Boundary terms in a cluster bound for the depleted Kondo model on a chain with triangles, pentagons and four sites per cell at n = 7/4

Spin-½ electrons move on an infinite one-dimensional lattice with sites A, B, C and D in each cell. Each site i of kind C or D also has a localized spin ½, labelled i′. Each cell's bonds, with the far end's cell offset in brackets, are of five types:
  α: A–B
  β: A–C, B–C
  γ: A–D, B–D
  δ: A–C(1), B–C(1)
  ζ: C–D(1)
Coordination numbers are 4 for A and B, 5 for C, and 3 for D.

  H = −Σ_bonds t T_ij + Σ_sites J_K S_i·S_i′,

with T_ij = Σ_σ (c†_iσ c_jσ + h.c.), n_i = n_i↑ + n_i↓ and S_i the spin at i. Here t = 1; J_K = 0 on A and B; J_K = −4 on C and D. There are n = 7/4 electrons per site, or 7 per cell, and e is the ground-state energy per site.

Take the clusters I = C0 A1 B1 D1 and II = A0 B0 C0 C1, with sites numbered 1 to 4 in that order. Sites are named by position, so B1 is site B of cell 1. Which equalities between the means of equivalent operators raise their lower bound on e most, starting from equal weights?

Bounds are rounded outwards (lower ones down, upper ones up), and a tiny safety margin can shift even round values. Gaps and percentages come from the printed numbers.

Averaging a ground state over the lattice's symmetries keeps its energy and gives equivalent terms equal means. The equivalent sites are A ~ B. So if a cluster operator h has the same total coefficient, for each type of term, as one cell of H − μ Σ n_i, then 4e − 7μ = ⟨h⟩, which is at least the lowest level λ of h over all sectors of particle number and Sᶻ. Each bound has its own best μ, and a cluster's means refer to a mixture of the lowest states of h with the right density. Cluster I has the bonds α 23, γ 24 34, ζ 14. Cluster II has the bonds α 12, β 13 23, δ 14 24. Equal weights on all their symmetric copies give
  h on I = −0.5 T_23 − (T_14 + T_24 + T_34) − (4/3) S_1·S_1′ − 4 S_4·S_4′ − μ[0.5(n_2 + n_3) + (1/3) n_1 + n_4],
  h on II = −0.5 T_12 − (T_13 + T_14 + T_23 + T_24) − (4/3)(S_3·S_3′ + S_4·S_4′) − μ[0.5(n_1 + n_2) + (1/3)(n_3 + n_4)],
and, adding the two λ, e ≥ −1.0843 at μ ≈ 3.26. The largest sector has 104 states. Some of the means that should agree are (uncertified)
  S_1·S_1′ in I 0.053, S_3·S_3′ in II 0.096, S_4·S_4′ in II 0.096;
  T_23 in I −0.053, T_12 in II −0.701;
  n_2 in I 1.974, n_1 in II 1.649;
  n_1 in I 1.789, n_3 in II 1.351, n_4 in II 1.351.

Upper bounds come from trial states. Uncorrelated sites, filled at random so as to minimize just the on-site terms, have energy −0.25. A Fermi sea among frozen local spins in a tripled cell (a net spin of 0.29 per site, densities that differ by up to 0.06 on equivalent sites) gives e ≤ −0.7496. Matrix-product states of bond dimension 16, 40 and 100 give e ≤ −0.7510, −0.7523 and −0.7539. A gap is the distance from a lower bound to −0.7539, relative to the energy −0.25 + 0.7539 = 0.5039 gained over the uncorrelated sites.

If operators F and G are equivalent in the lattice, a multiple of F − G may be added to h, and the best one forces ⟨F⟩ = ⟨G⟩. Below, operators are averaged over the permutations generated by (2 3) in I, and by (1 2) in II. We write d_i = n_i↑ n_i↓, X_ij = Σ_σ (c†_iσ c_jσ + h.c.) n_i,−σ and Y_ij = Σ_σ (c†_iσ c_jσ + h.c.)(n_i,−σ − n_j,−σ)². For the five types of operator whose means disagree most, among simple ones on up to three orbitals, imposing just the most violated relation gives
  n_2 n_3 in I − n_1 n_2 in II, with mean 1.235: e ≥ −0.9697;
  n_2 d_3 in I − n_1 d_2 in II, with mean 0.851: e ≥ −0.9712;
  T_23 in I − T_12 in II, with mean 0.648: e ≥ −0.9690;
  d_2 d_3 in I − d_1 d_2 in II, with mean 0.526: e ≥ −0.9730;
  X_23 in I − X_12 in II, with mean 0.526: e ≥ −0.9730.
Each step below makes such trials and keeps the best, reoptimizing all coefficients. An arrow is a translation, and ~ another symmetry.
step | F | G | their sites | ⟨F⟩, ⟨G⟩ before | both after | lower bound | its rise as a share of the starting gap
1 | T_23 in I | T_12 in II | A1 B1 → A0 B0 | −0.053, −0.701 | −0.292 | −0.9690 | 35%
2 | Y_23 in I | Y_12 in II | A1 B1 → A0 B0 | 0.000, −0.021 | 0.000 | −0.9669 | 0.6%
3 | n_2 n_3 in I | n_1 n_2 in II | A1 B1 → A0 B0 | 3.459, 3.419 | 3.440 | −0.9664 | 0.2%
4 | S_1·S_1′ in I | S_3·S_3′ in II | C0 → C0 | 0.104, 0.095 | 0.100 | −0.9660 | 0.1%
5 | d_4 in II | d_3 in II | C1 → C0 | 0.619, 0.585 | 0.596 | −0.9659 | 0.03%
6 | n_1 in I | n_4 in II | C0 → C1 | 1.613, 1.584 | 1.607 | −0.9648 | 0.3%
7 | d_3 in II | d_1 in I | C0 → C0 | 0.613, 0.608 | 0.618 | −0.9642 | 0.2%

Steps 2, 3, 5 and 7 bring in operators that h did not contain. Rounded to three decimals, the final certificate, at μ = 3.351, adds to h
  0.601(T_23 in I − T_12 in II) + 0.747(Y_23 in I − Y_12 in II) + 0.008(n_2 n_3 in I − n_1 n_2 in II) + 1.333(S_1·S_1′ in I − S_3·S_3′ in II) + 0.983(d_4 in II − d_3 in II) + 0.904(n_1 in I − n_4 in II) + 0.724(d_3 in II − d_1 in I).
With 0, 1, 2, … electrons the lowest levels are about 0.00, −5.12, −8.79, −10.61, −13.40, −13.71, −14.522, −14.522, −14.522 on I; 0.00, −4.47, −9.35, −11.35, −12.61, −12.792, −12.792, −12.792, −12.29 on II. The proved minima give e ≥ [−14.5221 − 12.7922 + 3.351 × 7]/4 ≥ −0.9644. A separate certificate, not shown, has less rounded coefficients, and its own minima over all particle numbers give −0.9642.

Optimizing the weights of H's terms imposes 6 relations and gives −0.9666. Whole families (on any orbitals, primed or not), with P_ij = c†_i↑ c†_i↓ c_j↓ c_j↑ + h.c., add to that:
family | more relations | lower bound | share of that gap closed
+ d_i | 3 | −0.9647 | 0.9%
+ X_ij | 1 | −0.9647 | 0.9%
+ Y_ij | 1 | −0.9647 | 0.9%
+ n_i d_j | 1 | −0.9647 | 0.9%
+ d_i d_j | 1 | −0.9647 | 0.9%
+ S_i·S_j | 1 | −0.9656 | 0.5%
+ P_ij | 1 | −0.9656 | 0.5%
+ n_i n_j | 1 | −0.9659 | 0.3%
+ the families on up to two orbitals together | 10 | −0.9641 | 1.2%
The single families' largest mismatches at the optimized weights are d_3 in II 0.602 against d_1 in I 0.594; X_12 in II −0.278 against X_23 in I −0.284; Y_23 in I 0.000 against Y_12 in II −0.013; n_1 d_2 in II 1.580 against n_2 d_3 in I 1.573; d_1 d_2 in II 0.722 against d_2 d_3 in I 0.716; S_2·S_3 in I 0.000 against S_1·S_2 in II −0.003; P_12 in II 0.003 against P_23 in I 0.000; n_1 n_2 in II 3.435 against n_2 n_3 in I 3.431.
The last row took 0.1 s from a warm start, and the seven chosen relations reach 99.9% of its gain over their starting point.

The gap 0.2102 of the best bound splits among the terms of H by the difference of their uncertified means:
term | coefficient per site | mean in the bound | in the best trial state | part of the gap
S_i·S_i′ on C | −1 | 0.0939 | 0.1131 | −0.0192
S_i·S_i′ on D | −1 | 0.0834 | 0.0598 | 0.0236
T_ij on α bonds | −0.25 | −0.2802 | −0.2518 | −0.0071
T_ij on β bonds | −0.5 | 0.4614 | 0.3569 | 0.0523
T_ij on γ bonds | −0.5 | 0.4326 | 0.2557 | 0.0885
T_ij on δ bonds | −0.5 | 0.4614 | 0.3962 | 0.0326
T_ij on ζ bonds | −0.25 | 0.7165 | 0.5584 | 0.0395

Result: −0.9641 ≤ e ≤ −0.7539, a gap of 42%. The lower bound comes from adding the families on up to two orbitals together, by a separate certificate that is not shown.